Error bounds on the valence population of C in quartet GaC

GaC has a bond of 2.02 Å, with z pointing from Ga to C. Ĥ is the Coulomb Hamiltonian of 7 electrons (30 more are frozen) in 8 orbitals: 8σ² 9σ² 10σ¹ 4π² of Hartree–Fock (ROHF) in cc-pVTZ, and the 3 virtual combinations closest to the STO-3G space. Its rounded integrals define a finite-basis problem, not the continuum one. Energies are in mEh, with totals counted from E(ROHF) = −1961.034 Eh. The spin-averaged Fock levels are 8σ −719 (71% on C), 9σ −386 (89% on Ga), 10σ −141 (84% on C), 4π −112 (90% on C), 5π 157 (90% on Ga) and 11σ 413 (67% on Ga). Percentages are uncertified weights of orbitals on atoms and, below, of vectors in excitations i → a of the ROHF determinant (only the largest are listed).

ψ is the lowest of 352 ⁴A₂ states (in C₂v), and A is the valence population of C, the number of electrons in its atomic orbitals. Operators are projected on these states. Atomic orbitals are the valence STO-3G functions, projected on the active orbitals and Löwdin-orthogonalized. Enclose ⟨A⟩ in ψ from the means E, a and standard deviations σ, Δ of Ĥ, A in trial states φ: configuration interaction truncated by excitation rank. A sharp floor under the second level may be used. Bounds are rounded outwards. Widths are taken from the printed bounds; other table entries, intermediate steps and diagnostics use unrounded values.

As an exception, ratios quoted in the text come from the printed numbers. Bounds on sin θ are rounded up, and the worst-case cos θ down.

The one-electron matrix of A has the rounded eigenvalues 0 (×4), 1 (×4). Filling the unrounded ones from either end with 5 up spins and 2 down spins gives A₋ = 1 ≤ A ≤ A₊ = 6. Shell by shell, ROHF gives 2×0.7187 (8σ) + 2×0.1100 (9σ) + 0.8373 (10σ) + 2×0.9049 (4π) ≈ 4.305. The determinant's Δ² = 2×0.361² (8σ → 11σ) + 2×0.293² (4π → 5π) + 0.297² (10σ → 11σ) + 0.188² (9σ → 10σ) + 0.111² (8σ → 10σ) + 2×0.0575² (9σ → 11σ) ≈ 0.76², and its σ² = 187² is 27% 9σ² → 5π², 9.8% 8σ² → 11σ² and 8.8% 8σ 4π → 5π 11σ. The second ⁴A₂ level (49% 9σ → 10σ), rounded down, is β = 89. A verified Cholesky factorization of Ĥ − β plus a rank-one term proves that only ψ lies below it (this step needs the whole matrix, and is not timed below).

Write ψ = φ cos θ + χ sin θ, with χ ⊥ φ. Any admixture of levels above β adds to the spread of φ's energy, so (Temple, Eckart) tan θ ≤ σ/(β − E), which for CISD is 56.30/(89 + 43.6): at worst, sin θ = 0.3909 and cos θ = 0.9204. If B ⪰ 0 has mean b in φ, Cauchy–Schwarz gives ⟨B⟩ ≥ ⟨ψ|B|φ⟩²/b ≥ (b cos θ − Δ sin θ)²/b for a positive bracket (Weinhold). Here a = 4.247 and Δ = 0.6999. For B = A − 1 the bracket is 3.247×0.9204 − 0.6999×0.3909 = 2.715, so ⟨A⟩ ≥ 1 + 2.715²/3.247 ≈ 3.27. For B = 6 − A the bracket is 1.753×0.9204 − 0.6999×0.3909 = 1.340, so ⟨A⟩ ≤ 6 − 1.340²/1.753 ≈ 4.98.

The same steps for each trial state, with the milliseconds taken to find it, give:
φ | dimension | ms | E | σ | a | Δ | sin θ ≤ | lower | upper
ROHF | 1 | <0.1 | 0.0 | 187 | 4.305 | 0.759 | 0.903 | 1.16 | A₊
CIS | 14 | 0.2 | −4.0 | 179 | 4.305 | 0.752 | 0.888 | 1.22 | A₊
CISD | 83 | 0.4 | −43.6 | 56.3 | 4.247 | 0.700 | 0.391 | 3.27 | 4.98
CISDT | 220 | 2 | −45.3 | 32.8 | 4.243 | 0.690 | 0.238 | 3.74 | 4.65
CISDTQ | 330 | 5 | −45.9 | 4.28 | 4.240 | 0.687 | 0.0317 | 4.193 | 4.286

The ROHF value, 4.3046, is first excluded by CISDTQ, and that proves that correlation in this space lowers ⟨A⟩ by 0.018 to 0.112. The net charge on C, 4 − ⟨A⟩, lies in [−0.286, −0.193]. The width at CISDTQ is 145% of 0.0640, the distance from ROHF's 4.3046 to the uncertified true 4.2406.

Diagonalization (uncertified) gives E₀ = −45.95 and ⟨A⟩ = 4.2406, and locates the slack. For some of the trial states, the table compares the bound on sin θ that an exact E₀ would allow with the true value, and then shows what the error χ is made of and how much it changes ⟨A⟩:
φ | E − E₀ | Eckart's √((E − E₀)/(β − E₀)) | true sin θ | χ | unsigned cosine of χ and (A − a)φ | linear term, sin 2θ ⟨χ, Aφ⟩ | ⟨A⟩ − a
CISD | 2.4 | 0.14 | 0.052 | 57% triples | 0.071 | −0.0051 | −0.0061
CISDT | 0.69 | 0.072 | 0.023 | 89% quadruples | 0.070 | −0.0022 | −0.0025
CISDTQ | 0.0083 | 0.0079 | 0.0020 | 97% 5-fold excitations | 0.034 | 9.3×10⁻⁵ | 8.8×10⁻⁵

At CISDT, the bound on sin θ is 10 times the truth: it allows for an error only 135 above E₀, while the root-mean-square excitation is 1420. For CISDT, (A − a)φ is 91% singles and χ mainly quadruples, and taking the two as parallel overstates the linear term 14-fold.

With CISDTQ's sin θ ≤ 0.0317, other observables are bounded too:
observable | range | ROHF | a | Δ | lower | upper
number of promoted electrons, the total occupation of the orbitals that ROHF leaves empty | [0, 5] | 0 | 0.116 | 0.427 | 0.090 | 0.148
kinetic energy, ½Σp² over the 7 active electrons (in Eh) | [8.37, 13.11] | 9.82 | 9.82 | 0.756 | 9.77 | 9.88

Varying Ga–C, with new orbitals, CISDTQ gives:
Ga–C | β − E | σ | sin θ ≤ | range | a | Δ | lower | upper
1.80 Å | 124 | 3.65 | 0.0295 | [1, 6] | 4.166 | 0.740 | 4.119 | 4.211
2.02 Å | 135 | 4.28 | 0.0317 | [1, 6] | 4.240 | 0.687 | 4.193 | 4.286
2.40 Å | 144 | 4.79 | 0.0333 | [1, 6] | 4.368 | 0.608 | 4.323 | 4.410
2.70 Å | 124 | 4.51 | 0.0363 | [1, 6] | 4.434 | 0.562 | 4.388 | 4.477
3.20 Å | 89 | 3.43 | 0.0385 | [1, 6] | 4.337 | 0.496 | 4.293 | 4.377